Sums of squares for a spin-½ chain with YY, X and Z terms

Each site n ∈ ℤ has a spin ½, with Pauli matrices Xₙ, Yₙ, Zₙ, and

H = Σₙ [−YₙYₙ₊₁ + Xₙ + 0.5 Zₙ].

Bound the ground-state energy per site, e, by writing H as a constant plus squares.

Bounds are rounded outwards (lower ones down, upper ones up), but values after ≈ are rounded to the nearest. Gaps come from the printed numbers.

Term by term, e ≥ −2.5. Anticommuting terms do better: (−Y₁Y₂ + X₁ + 0.5Z₁)² = 2.25, so e ≥ −1.5.

A square A†A has a nonnegative mean, and a Pauli string's lies in [−1, 1]. Write ≃ for equality once summed over translates.
A = 3Y₁ − 3iX₂ − 9Y₂ + 6iZ₂ + 3Y₃ + Y₄ has A†A = 145 + 108X₂ + 54Z₂ − 54Y₁Y₂ − 54Y₂Y₃ + 6Y₃Y₄ + 18Y₁Y₃ − 18Y₂Y₄ + 6Y₁Y₄ ≃ 145 + 108X₁ + 54Z₁ − 102Y₁Y₂ + 6Y₁Y₄.
The summand of H is then ≃ (1/108) A†A − 145/108 − (1/18) Y₁Y₂ − (1/18) Y₁Y₄, so e ≥ −145/108 − 1/18 − 1/18 = −157/108 ≈ −1.4537.

A better choice:
B = 10 + 6X₃ + 3Z₃ + iY₁Z₂ − 4Y₂Y₃ − 3Y₃Y₄ has B†B = 171 + 120X₃ + 60Z₃ − 80Y₂Y₃ − 60Y₃Y₄ + 24Y₂Y₄ + 8Y₁X₂Y₃ ≃ 171 + 120X₁ + 60Z₁ − 140Y₁Y₂ + 24Y₁Y₃ + 8Y₁X₂Y₃.
C = 2 − iY₁Z₂ − 2iX₂Y₃ − 5Y₂Y₃ + 4iZ₂Y₃ + 2Y₃Y₄ has C†C = 54 + 40X₂ + 20Z₂ − 20Y₂Y₃ + 8Y₃Y₄ − 8Y₁Y₃ − 20Y₂Y₄ − 10Y₁X₂Y₃ ≃ 54 + 40X₁ + 20Z₁ − 12Y₁Y₂ − 28Y₁Y₃ − 10Y₁X₂Y₃.
The summand of H is then ≃ (1/152) B†B + (1/190) C†C − 1071/760 − (3/190) Y₁Y₂ − (1/95) Y₁Y₃, so e ≥ −1071/760 − 3/190 − 1/95 = −1091/760 ≈ −1.4355.

Matrix-product states of bond dimension χ give e ≤ −1.3549 (χ = 2) and −1.3562 (χ = 4 to 32). From its unrounded means, the best has ⟨B†B⟩ = 5.79 and ⟨C†C⟩ = 5.104. With their weights these contribute 0.0381 + 0.0269 = 0.0650 to its excess of about 0.0793 over −1091/760, and the leftover strings the rest. The best product state found has −1.3125, which puts the correlation energy at about 0.0437. Gaps to −1.3562 below are fractions of that.

A semidefinite program finds the best squares built from all strings, of limited length, in a window of sites, with leftover terms of H bounded by their size:

most factors | most sites spanned | window | strings | e ≥ | gap | time
1 | 1 | 4 | 13 | −1.410 | 123% | 0.02 s
1 | 1 | 12 | 37 | −1.388 | 73% | 0.03 s
2 | 2 | 4 | 40 | −1.388 | 73% | 0.03 s
2 | 2 | 10 | 112 | −1.3641 | 18% | 0.4 s
2 | 3 | 6 | 100 | −1.369 | 29% | 0.2 s
3 | 3 | 4 | 112 | −1.388 | 73% | 0.1 s
3 | 3 | 6 | 208 | −1.369 | 29% | 2 s
2 | 3 | 10 | 184 | −1.3607 | 10% | 2 s

So −1.3607 ≤ e ≤ −1.3562. The lower bound comes from the row (2, 3, 10), by a separate certificate that is not printed. The row (2, 2, 10) falls from −1.3641 to −1.368 when the squares may not use Zₙ anywhere, −1.368 without Yₙ, −1.3651 without Xₙ, −1.3647 without ZₙYₙ₊₁, −1.3647 without YₙZₙ₊₁, −1.3647 without the identity, −1.3646 without YₙYₙ₊₁ and −1.3646 without YₙXₙ₊₁. Other strings, which it uses no more than these, were not tested.

uncertified mean | best row's optimum | trial state
YₙYₙ₊₁ | 0.546 | 0.517
Xₙ | −0.651 | −0.671
Zₙ | −0.326 | −0.336
YₙYₙ₊₂ | 0.424 | 0.370
YₙXₙ₊₁Yₙ₊₂ | −0.155 | −0.121